7 repelling beads joined by 9 springs into a subdivided tetrahedron

Classical beads a to g move in three dimensions. Each of the springs ab, ad, ag, bc, bf, cd, ce, ef, fg has the energy r²/2, and each of the 21 pairs of beads adds 1/r², r being their distance. Springs can cross. Enclose the lowest energy E₀.

Bounds are rounded outwards (lower ones down, upper ones up), the best c down, and energies in other dimensions up. Gaps come from the printed bounds.

For any w > 0, 1/r² ≥ m(w) − wr²/2 with m = √(2w), and equality at w = 2/r⁴. Giving each pair a weight w leaves Σ m(w) plus a quadratic form in the positions, with the matrix Ω = L − L(w), where L is the springs' graph Laplacian and L(w) that of the weights. So Ω ⪰ 0 proves E₀ ≥ Σ m(w).

Equal weights. The degrees are 3, 3, 3, 2, 2, 3, 2, and det(λ − L) = λ(λ² − 5λ + 5)²(λ² − 8λ + 14). Its lowest nonzero root, 1.382, must cover the eigenvalue 7w of L(w), so w = 0.1974 (rounded down) and E₀ ≥ 13.19.

Paths. There are 9, 9, 3 pairs at graph distances D = 1, 2, 3. Try w = c/D⁴. By Cauchy–Schwarz a pair's r² is at most D times the sum of r² along a shortest path, so it loads each spring there by c/D³, shared equally among such paths. The loads, divided by c, are
ab ad ag bc bf cd ce ef fg: 1 + 2/8 + 1/27 = 1.287
Loads up to 1 keep Ω ⪰ 0, so c ≈ 0.7770. The unrounded c gives m ≈ 1.2466, 0.3116, 0.1385 and E₀ ≥ 14.43. Testing Ω directly allows c = 0.843, for 15.04.

Free weights. E is convex in the Gram matrix of the beads, so its minimum in 6 dimensions is easy to find, and its unrounded distances give the best w, here rounded down.
pairs | D | r | w | m
ab bc bf | 1 | 1.303 | 0.693 | 1.1773
ad ag cd ce ef fg | 1 | 1.334 | 0.63 | 1.1225
ac af cf | 2 | 1.905 | 0.151 | 0.5495
bd be bg | 2 | 1.752 | 0.212 | 0.6512
de dg eg | 2 | 2.479 | 0.0529 | 0.3253
ae cg df | 3 | 2.550 | 0.0472 | 0.3072
Ω has the diagonal 0.698, 0.285, 0.698, 0.375, 0.375, 0.698, 0.375, and exact elimination finds only the positive pivots 0.698, 0.150, 0.279, 0.003, 0.006, 0.005. So E₀ ≥ 15.766. Weights of 14 digits (<0.01 s) give 15.779281, and with the best of 150 descents in 3D,
15.779281 ≤ E₀ ≤ 15.779282.

Relative to the upper bound, the gap is 16% with equal weights, 8.6% with paths, 4.7% with the best c and under 0.0001% with free weights. The relaxed optimum spans 3 dimensions (numerically), with Σx² = 4.89, 4.89, 0.770 along its principal axes. The best energies found in 1D (25.2460) and in 2D (15.9681) obey the same bound.